Two-electron density-matrix bounds for singlet ScF at 2.1 Å, (8e, 9o)

The bond is stretched from 1.78 to 2.1 Å. H is the Coulomb Hamiltonian of 8 electrons in the 9 natural orbitals of a ¹A₂ CASSCF/cc-pVDZ solution, with 11 inner orbitals (7 a₁, 2 b₁, 2 b₂) kept full. This finite model is defined by its integrals in double precision, and its lower bounds say nothing about the continuum.

Orbitals (C2v labels; main atomic weights; outer means beyond the valence shells):
1 (b₂): F 2pπ
2 (a₁): σ on F; F 2p 84%, F 2s 9%
3 (b₁): F 2pπ
4 (a₁): Sc 4sσ
5 (a₂): Sc 3dδ
6 (a₁): outer F pσ
7 (b₂), 8 (b₁): outer F pπ
9 (a₁): outer F d

The determinant Φ with occupations |222200000⟩ lies at −859.1438 hartree. E is H's lowest singlet eigenvalue, in millihartree (mEh) from there, and −E will be called the correlation energy. How closely does each positivity condition bound E, and what does it forbid?

Energy bounds are rounded outwards (lower ones down, upper ones up). The gaps and percentages that follow come from the printed numbers.

⟨H⟩ is linear in the one- and two-electron density matrices (the moments), so its minimum under conditions that every state obeys is a lower bound, here certified in interval arithmetic. The minimizing moments are called the optimum. With annihilators a, occupations n = a†a and their total N, ⟨B†B⟩ ≥ 0 for any linear combination B of monomials aa (D), a†a† (Q) or a†a (G). For aaa (T1) or a†aa (T2), the three-electron terms cancel in ⟨B†B + BB†⟩ ≥ 0. The moments are spin-invariant, and obey the sum rules ⟨X(N − 8)⟩ = ⟨XS_z⟩ = 0 for X = 1 or a†a. So the 8 electrons form 10 singlet and 18 triplet pairs, and the 10 holes 15 and 30. The 498 distinct moments fill blocks of these sizes.
operators | A₁ | A₂ | B₁ | B₂
D, Q, spin 0 | 17 | 8 | 10 | 10
D, Q, spin 1 | 8 | 8 | 10 | 10
G, spin 0 | 25 | 16 | 20 | 20
G, spin 1 | 25 | 16 | 20 | 20
T1, spin 1/2 | 64 | 56 | 60 | 60
T1, spin 3/2 | 16 | 24 | 22 | 22
T2, spin 1/2 | 196 | 169 | 182 | 182
T2, spin 3/2 | 80 | 80 | 82 | 82

Full CI (1,296 ¹A₂ functions) gives a state Ψ with the leading weights |222110000⟩ 0.968, |121110110⟩ 0.0062, |112111100⟩ 0.0059, |211111010⟩ 0.0059, |202112000⟩ 0.0040, |022110200⟩ 0.0037 and occupations 1.979, 1.978, 1.978, 1.000, 1.000, 0.021, 0.021, 0.021, 0.001. By symmetry Φ has no weight in it, so the correlation energy here includes a change of configuration. Ψ proves E ≤ −217.042 and is numerically exact, so a lower bound's gap to that is its own slack.

In the ladder, Pauli caps each spin orbital at one electron. An eigenvalue is the least value of a condition's mean square over B with coefficients of norm 1, and the last column has those below −10⁻⁵ of the next two conditions, at each optimum.
conditions | E ≥ | gap | gap over −E | seconds | eigenvalues
D | −4992 | 4774.958 | 2200% | 0.07 | Q −3.0, G −12
D+Pauli | −4848 | 4630.958 | 2134% | 0.08 | Q −1.0, G −6.0
DQ | −1062 | 844.958 | 389% | 0.08 | G −1.6, T1 −0.50
DG | −225.85 | 8.808 | 4.1% | 0.1 | Q −0.071, T1 −0.071
DQG | −221.60 | 4.558 | 2.1% | 0.2 | T1 −0.0068, T2 −0.012
DQG+T1 | −219.61 | 2.568 | 1.2% | 0.5 | T2 −0.00077
DQG+T2 | −217.307 | 0.265 | 0.12% | 3.2 | –
DQG+T1+T2 | −217.306 | 0.264 | 0.12% | 3.8 | –

D alone lets orbital 5 [Sc 3dδ] hold 4.00 electrons, and Pauli closes 3.0% of the D gap.

The D+Pauli optimum violates Q, for example on orbital 5 [Sc 3dδ]. For B = a†₅↑a†₅↓, B†B = (1−n₅↑)(1−n₅↓) = 1 − n₅↑ − n₅↓ + n₅↑n₅↓ has the rounded mean 0.000 in Ψ, but −1.000 in that optimum. In all, Q closes 82% of the D+Pauli gap. Imposing this inequality alone gives E ≥ −4009, or 22% of the gain from Q.

The DQ optimum violates G, for example on orbitals 1 [F 2pπ] and 5 [Sc 3dδ]. For B = a†₁↑a₅↓, B†B = (1−n₁↑)n₅↓ = n₅↓ − n₁↑n₅↓ has the mean 0.005 in Ψ, but −0.224 in that optimum. In all, G closes 99.5% of the DQ gap. Imposing this inequality alone gives E ≥ −1060, or 0.2% of the gain from G. All of G on these 2 orbitals gives E ≥ −1059, or 0.4% of that gain.

The DG optimum violates Q, for example on orbitals 2 [σ on F] and 4 [Sc 4sσ]. Take B₁ = a†₂↑a†₂↓ and B₂ = a†₄↑a†₄↓.
rounded mean of | Ψ | DG
B₁†B₁ = (1−n₂↑)(1−n₂↓) = 1 − n₂↑ − n₂↓ + n₂↑n₂↓ | 0.005 | 0.003
B₂†B₂ = (1−n₄↑)(1−n₄↓) = 1 − n₄↑ − n₄↓ + n₄↑n₄↓ | 0.000 | −0.010
B₁†B₂ = a₂↓a₂↑a†₄↑a†₄↓ = a†₄↑a†₄↓a₂↓a₂↑ | 0.000 | −0.037
The last column's −0.010 for B₂ is already impossible, and the cross term makes it worse. For B = B₁ + B₂, ⟨B†B⟩ = 0.003 − 0.010 − 2×0.037 = −0.081, against 0.005 in Ψ. In all, Q closes 48% of the DG gap. Imposing this 2×2 block alone gives E ≥ −225.33, or 12% of the gain from Q. All of Q on these 2 orbitals gives E ≥ −225.31, or 13% of that gain.

The DQG optimum violates T1, for example on orbitals 4 [Sc 4sσ] and 8 [outer F pπ]. For B = a₈↑a₄↓a₄↑ (braces are anticommutators), {B†, B} = n₄↑n₄↓n₈↑ + (1−n₄↑)(1−n₄↓)(1−n₈↑) = 1 − n₄↑ − n₄↓ − n₈↑ + n₄↑n₄↓ + n₄↑n₈↑ + n₄↓n₈↑ has the rounded mean 0.000 in Ψ, but −0.003 in that optimum. In all, T1 closes 44% of the DQG gap. Imposing this inequality alone gives E ≥ −221.54, or 3.0% of the gain from T1. All of T1 on these 2 orbitals gives E ≥ −221.54, or 3.0% of that gain.

The DQG optimum violates T2, for example on orbitals 3 [F 2pπ] and 4 [Sc 4sσ]. For B = a†₃↓a₄↓a₄↑, {B†, B} = (1−n₃↓)n₄↑n₄↓ + n₃↓(1−n₄↑)(1−n₄↓) = n₃↓ − n₃↓n₄↑ − n₃↓n₄↓ + n₄↑n₄↓ has the rounded mean 0.000 in Ψ, but −0.003 in that optimum. In all, T2 closes 94% of the DQG gap. Imposing this inequality alone gives E ≥ −221.56, or 0.9% of the gain from T2. All of T2 on these 2 orbitals gives E ≥ −221.56, or 0.9% of that gain.

The DQG+T1 optimum violates T2, for example on orbitals 1 [F 2pπ] and 5 [Sc 3dδ]. For B = a†₁↓a₅↓a₅↑, {B†, B} = (1−n₁↓)n₅↑n₅↓ + n₁↓(1−n₅↑)(1−n₅↓) = n₁↓ − n₁↓n₅↑ − n₁↓n₅↓ + n₅↑n₅↓ has the mean 0.00001 in Ψ, but −0.00013 in that optimum. In all, T2 closes 90% of the DQG+T1 gap. Imposing this inequality alone gains next to nothing. All of T2 on these 2 orbitals gains next to nothing.

The optima's moments, here and above, are uncertified. In this selection, n with no arrow counts both spins, and S is an orbital's spin.
rounded mean of | Ψ | DQG+T1+T2 | DQG+T1 | DQG | DQ
n₁ | 1.979 | 1.979 | 1.977 | 1.976 | 1.571
n₂ | 1.978 | 1.978 | 1.977 | 1.976 | 1.567
n₃ | 1.978 | 1.978 | 1.977 | 1.977 | 1.573
n₄ | 1.000 | 1.000 | 1.001 | 1.003 | 1.001
n₅ | 1.000 | 1.000 | 1.000 | 1.000 | 1.000
n₆ | 0.021 | 0.022 | 0.022 | 0.023 | 0.432
n₇ | 0.021 | 0.021 | 0.022 | 0.022 | 0.427
n₈ | 0.021 | 0.021 | 0.022 | 0.022 | 0.424
n₉ | 0.001 | 0.001 | 0.001 | 0.001 | 0.005
a†₆↑a†₆↓a₂↓a₂↑ | −0.064 | −0.064 | −0.065 | −0.065 | −0.148
a†₇↑a†₇↓a₁↓a₁↑ | −0.062 | −0.062 | −0.063 | −0.065 | −0.148
a†₈↑a†₈↓a₃↓a₃↑ | −0.061 | −0.061 | −0.063 | −0.064 | −0.163
S₄·S₅ | −0.750 | −0.750 | −0.749 | −0.748 | 0.000
S₁·S₇ | −0.009 | −0.009 | −0.009 | −0.009 | −0.083

So −217.306 ≤ E ≤ −217.042.